Moment hierarchy for a compass-type model on the triangular lattice with third-neighbour bonds, K = (−1, −0.2)

Spins 1/2 with Pauli matrices σ = (X, Y, Z) sit on the infinite triangular lattice with third-neighbour bonds. Its 2D cell has one site (A), and A(1,0) is A shifted by (1,0) cells. Each cell's six bonds form two symmetry classes:
class 1, K₁ = −1: x-bonds A–A(1,0), A–A(0,1), A–A(1,−1) (first neighbours, making a connected net)
class 2, K₂ = −0.2: y-bonds A–A(2,0), A–A(0,2), A–A(2,−2) (third neighbours, making separate nets)
H = Σ K σᵞᵢσᵞⱼ counts each bond once. Here γ is the bond's own axis. Bound the ground-state energy per site, e.

Bounds and proved ranges are rounded outwards (lower ends down, upper ends up), and a tiny safety margin can shift even round values. Gaps and percentages come from the printed numbers.

Let k₁, k₂ be the means of ⟨σᵞσᵞ⟩ over each class. Then e = −3k₁ − 0.6 k₂. Squares give a first bound. Products are symmetrized, so that anticommuting strings cancel, and a string outside H is bounded by ±1.
Call A site 0 and A(1,0), A(−1,0), A(0,1), A(0,−1), A(1,−1), A(−1,1), A(2,0), A(−2,0), A(0,2), A(0,−2), A(2,−2), A(−2,2) sites 1 to 12, with T₁ = X₀X₁+X₀X₂+X₀X₃+X₀X₄+X₀X₅+X₀X₆ and T₂ = Y₀Y₇+Y₀Y₈+Y₀Y₉+Y₀Y₁₀+Y₀Y₁₁+Y₀Y₁₂. For V = −6.1 + T₁ + 0.2 T₂,
  0 ≤ V² = 37.21 − 12.2 T₁ − 2.44 T₂ + T₁² + 0.4 T₁T₂ + 0.04 T₂².
On average T₁ = 6k₁, T₂ = 6k₂, T₁² ≤ 24 + 12k₁, T₁T₂ = 0 and T₂² ≤ 24 + 12k₂, so −61.2 k₁ − 14.16 k₂ ≥ −62.17.
Multiplying by 0.04237 gives e ≥ −2.63415 + R, with the remainder R = −0.40696 k₁ − 0.00005 k₂ (rounded away from zero). Since k₁ ≤ 1 and k₂ ≤ 1, R ≥ −0.40701. So e ≥ −3.0412.

Any state bounds e from above. These repeat a unit along the given cell vectors, perhaps with commuting or disjoint gates on top, so that interval arithmetic can evaluate them on the infinite lattice.
optimized unit | repeated by | e ≤
one unentangled spin | (1,0) (0,1) | −3 + 10⁻⁶
one spin with 6 commuting gates exp(−iθSᶻSᶻ), one a bond, in local axes | (1,0) (0,1) | −3.0051
one 16-site cluster | (3,2) (2,−4) | −3.0021
one 16-site cluster joined by three 4-site gates | (3,2) (2,−4) | −3.0021

The matrix ⟨P†Q⟩ over any list of operators is positive semidefinite in every state. A ground state averaged over symmetries keeps its energy, so entries can be equated under translations and 12 point operations, and many vanish or coincide by spin symmetries and time reversal. Optimizing over the remaining entries, or moments, is a semidefinite program, whose dual certificate is verified in interval arithmetic. The list is centred on A, with 1 included, and reach is the sum of an operator's sites' distances from the centre, in bonds. For example, with A, A(1,0), A(2,0), A(−1,0) as sites 0 to 3, the matrix's real part includes
P \ Q | X₀ | X₁ | X₃ | iZ₀Y₂
X₀ | 1 | k₁ | k₁ | k₂
X₁ | k₁ | 1 | ⟨X₁X₃⟩ | 0
X₃ | k₁ | ⟨X₁X₃⟩ | 1 | 0
iZ₀Y₂ | k₂ | 0 | 0 | 1

rung | operators added (how many) | moments | e ≥ | relative gap to −3.0051 | uncertified k₁, k₂ | seconds
1 | X, Y, Z to reach 1 (39); H's own bond strings to reach 1 (12) | 13 | −3.0244 | 0.64% | 0.99, 0.08 | <0.1
2 | X, Y, Z to reach 3 (327); H's own bond strings to reach 2 (33) | 108 | −3.0235 | 0.61% | 0.99, 0.08 | 0.4
3 | other Pauli strings on bonds to reach 2 (264) | 276 | −3.0058 | 0.023% | 1.00, 0.02 | 0.6
4 | products of spins two steps apart to reach 2 (729) | 1354 | −3.0053 | 0.0067% | 1.00, 0.02 | 4
5 | H's own bond strings to reach 3 (123) | 1789 | −3.0053 | 0.0067% | 1.00, 0.02 | 7

Starting from rung 4's −3.0053, each group of operators is either dropped or extended by one shell, and the extensions' gains were used to choose rung 5:
operators | e ≥ if dropped | next reach (how many) | moments | e ≥ if extended
X, Y, Z | −3.0055 | 4 (579) | 1403 | −3.0053
H's own bond strings | −3.0058 | 3 (123) | 1789 | −3.0053
other Pauli strings on bonds | −3.0062 | 3 (984) | 2771 | −3.0053
products of spins two steps apart | −3.0058 | not run | – | –

Rung 4 raises the −3.0412 worked out above to −3.0053, with a separate certificate that isn't printed. So −3.0053 ≤ e ≤ −3.0051. Diagonalizing 15 sites with periods (4,−3) (1,3) gives an uncertified −3.0052. Minimizing and maximizing a mean under rung 4 and e ≤ −3.0051 bounds it too.
symmetry-averaged mean | rung 5, uncertified | best trial state | proved range
k₁ | 0.998 | 0.998 | ≥ 0.997
k₂ | 0.018 | 0.018 | 0.014 to 0.022

At other values of K₂, rung 4 and a state with commuting gates, its repeating unit and angles chosen afresh for each row, give these bounds, beside the rung's uncertified means:
K₂ | e ≥ | e ≤ | relative gap | k₁ | k₂
−0.8 | −3.1100 | −3.0913 | 0.60% | 0.94 | 0.12
−0.6 | −3.0545 | −3.0497 | 0.16% | 0.98 | 0.07
−0.4 | −3.0224 | −3.0213 | 0.036% | 0.99 | 0.04
0 | −3.0001 | −2.9999 | 0.0067% | 1.00 | 0.00
0.2 | −3.0050 | −3.0048 | 0.0067% | 1.00 | −0.02
0.6 | −3.0433 | −3.0407 | 0.086% | 0.99 | −0.05